Entropy of the four-colouring problem on the edge-decorated cubic lattice

The infinite edge-decorated cubic lattice has sites A, B, C and D in each cell (x,y,z). The bonds are A–C, A–C(0,0,−1), B–C, B–C(−1,0,0), C–D, C–D(0,−1,0) and their translates, where a bare letter means cell 0. Each site has one of the colours a, b, c, d, and δᵢⱼ is 1 for equal colours and 0 otherwise. The Boltzmann weight has a factor (1 − δᵢⱼ) for each bond. Z sums these weights on a box of N sites with free boundaries. Bound p = lim (ln Z)/N, the entropy per site.

Bounds are rounded outwards (lower ones down, upper ones up), and the gaps between them come from the printed numbers.

Give the states a, b, c, d independent probabilities (1/3, 1/3, 0, 1/3) on A, B and D; (0, 0, 1, 0) on C, which breaks no exclusion. No state has an entropy above p, so p ≥ 0.8239.

Order the sites by z, then y, then x, then letter, and write the weight as a product of one factor W per site, which depends on that site and on a few earlier ones, its shield. Summing over the last site turns its W into a number R(shield), and so on backwards, so each site multiplies Z by between min R and max R. Moving a positive factor from some sites in one W to their translates in another leaves p unchanged, and can make R more even. Each site is numbered 0, and its shield 1, 2, … is the first k of its list, but always includes those before the semicolon, with which it interacts.
A: C(0,0,−1); D(0,−1,0), C(−1,0,0), D(1,−1,0), C(0,1,−1), C(1,0,−1), D(−1,0,0)
B: C(−1,0,0); A, D(0,−1,0), D(1,−1,0), C(0,1,−1), C(1,0,−1), D(−1,0,0)
C: B, A, D(0,−1,0); D(1,−1,0), C(0,1,−1), C(1,0,−1), D(−1,0,0)
D: C; C(0,1,−1), D(−1,0,0), C(0,2,−1), C(1,1,−1), C(−1,1,−1), D(1,−1,0)
Shield states are listed up to permuting the colours. States that break an exclusion within the shield cannot occur, and are left out.

With nothing moved, only the sites that interact with site 0 matter.
A: W = (1 − δ₀₁), and R = 3 always.
B: W = (1 − δ₀₁), and R = 3 always.
C: W = (1 − δ₀₁)(1 − δ₀₂)(1 − δ₀₃), so R(aaa) = 3, R(aab) = R(aba) = R(abb) = 2, R(abc) = 1.
D: W = (1 − δ₀₁), and R = 3 always.
Hence 3 × 3 × 1 × 3 ≤ e^(4p) ≤ 3 × 3 × 3 × 3, and 0.823 ≤ p ≤ 1.099.

At k = 2, move factors from 1,2 of A to 2,0 of D and 2,3 of C to 0,2 of A.
A: W = (1 − δ₀₁) · (6/5)^δ₁₂ · (3/2)^δ₀₂, so R(aa) = 3×6/5 = 18/5, R(ab) = 3/2 + 2 = 7/2.
B: W = (1 − δ₀₁), and R = 3 always.
C: W = (1 − δ₀₁)(1 − δ₀₂)(1 − δ₀₃) · (2/3)^δ₂₃, so R(aaa) = R(aab) = R(aba) = 3×2/3 = 2, R(abb) = 2×2/3 = 4/3, R(abc) = 1.
D: W = (1 − δ₀₁) · (5/6)^δ₀₂, so R(aa) = 3, R(ab) = 5/6 + 2 = 17/6.
Hence 7/2 × 3 × 1 × 17/6 ≤ e^(4p) ≤ 18/5 × 3 × 2 × 3, and 0.848 ≤ p ≤ 1.043.

At k = 3, move factors from 1,2 of A to 2,0 of D; 1,2 of B to 3,0 of A; 2,3 of C to 0,2 of A; 1,2 of C to 0,2 of B and 1,3 of C to 0,3 of B.
A: W = (1 − δ₀₁) · (8/7)^δ₁₂ · (6/7)^δ₀₃ · (7/5)^δ₀₂, so R(aaa) = 3×8/7 = 24/7, R(aab) = 48/49 + 2×8/7 = 160/49, R(aba) = 7/5 + 2 = 17/5, R(abb) = 6/5 + 2 = 16/5, R(abc) = 7/5 + 6/7 + 1 = 114/35.
B: W = (1 − δ₀₁) · (7/6)^δ₁₂ · (7/5)^(δ₀₂ + δ₀₃), so R(aaa) = 3×7/6 = 7/2, R(aab) = 49/30 + 2×7/6 = 119/30, R(aba) = 7/5 + 2 = 17/5, R(abb) = 49/25 + 2 = 99/25, R(abc) = 2×7/5 + 1 = 19/5.
C: W = (1 − δ₀₁)(1 − δ₀₂)(1 − δ₀₃) · (5/7)^(δ₁₂ + δ₁₃ + δ₂₃), so R(aaa) = 3×125/343 = 375/343, R(aab) = R(aba) = R(abb) = 2×5/7 = 10/7, R(abc) = 1.
D: W = (1 − δ₀₁) · (7/8)^δ₀₂, so R(aaa) = R(aab) = 3, R(aba) = R(abb) = R(abc) = 7/8 + 2 = 23/8.
Hence 16/5 × 17/5 × 1 × 23/8 ≤ e^(4p) ≤ 24/7 × 119/30 × 10/7 × 3, and 0.860 ≤ p ≤ 1.017.

Next, arbitrary moved factors are optimized for each side separately, the lower one by a local search. The upper bound is then the Markov entropy decomposition, which replaces the entropy per site by that of a site given its shield. Gaps are relative to Δ ≈ 0.957, the midpoint of the best bounds.
k | shield states | p ≥ | p ≤ | gap/Δ | time
1 | 8 | 0.823 | 1.099 | 29% | 0.2 s
2 | 11 | 0.885 | 1.034 | 16% | 0.2 s
3 | 20 | 0.925 | 0.983 | 6.1% | 0.2 s
4 | 60 | 0.943 | 0.976 | 3.4% | 0.2 s
5 | 204 | 0.946 | 0.970 | 2.5% | 0.7 s
6 | 748 | 0.948 | 0.963 | 1.6% | 8 s
7 | 2,486 | 0.950 | 0.963 | 1.4% | 3 s

The table's lower bounds first beat the product state's at k = 2. The Bethe approximation, 0.9548, is not excluded by the bounds. At k = 5, the upper bound is 1.099 with nothing moved, no better with one-site factors, 0.997 with pairs, 0.971 with triples and 0.970 with four-site factors, as with all factors.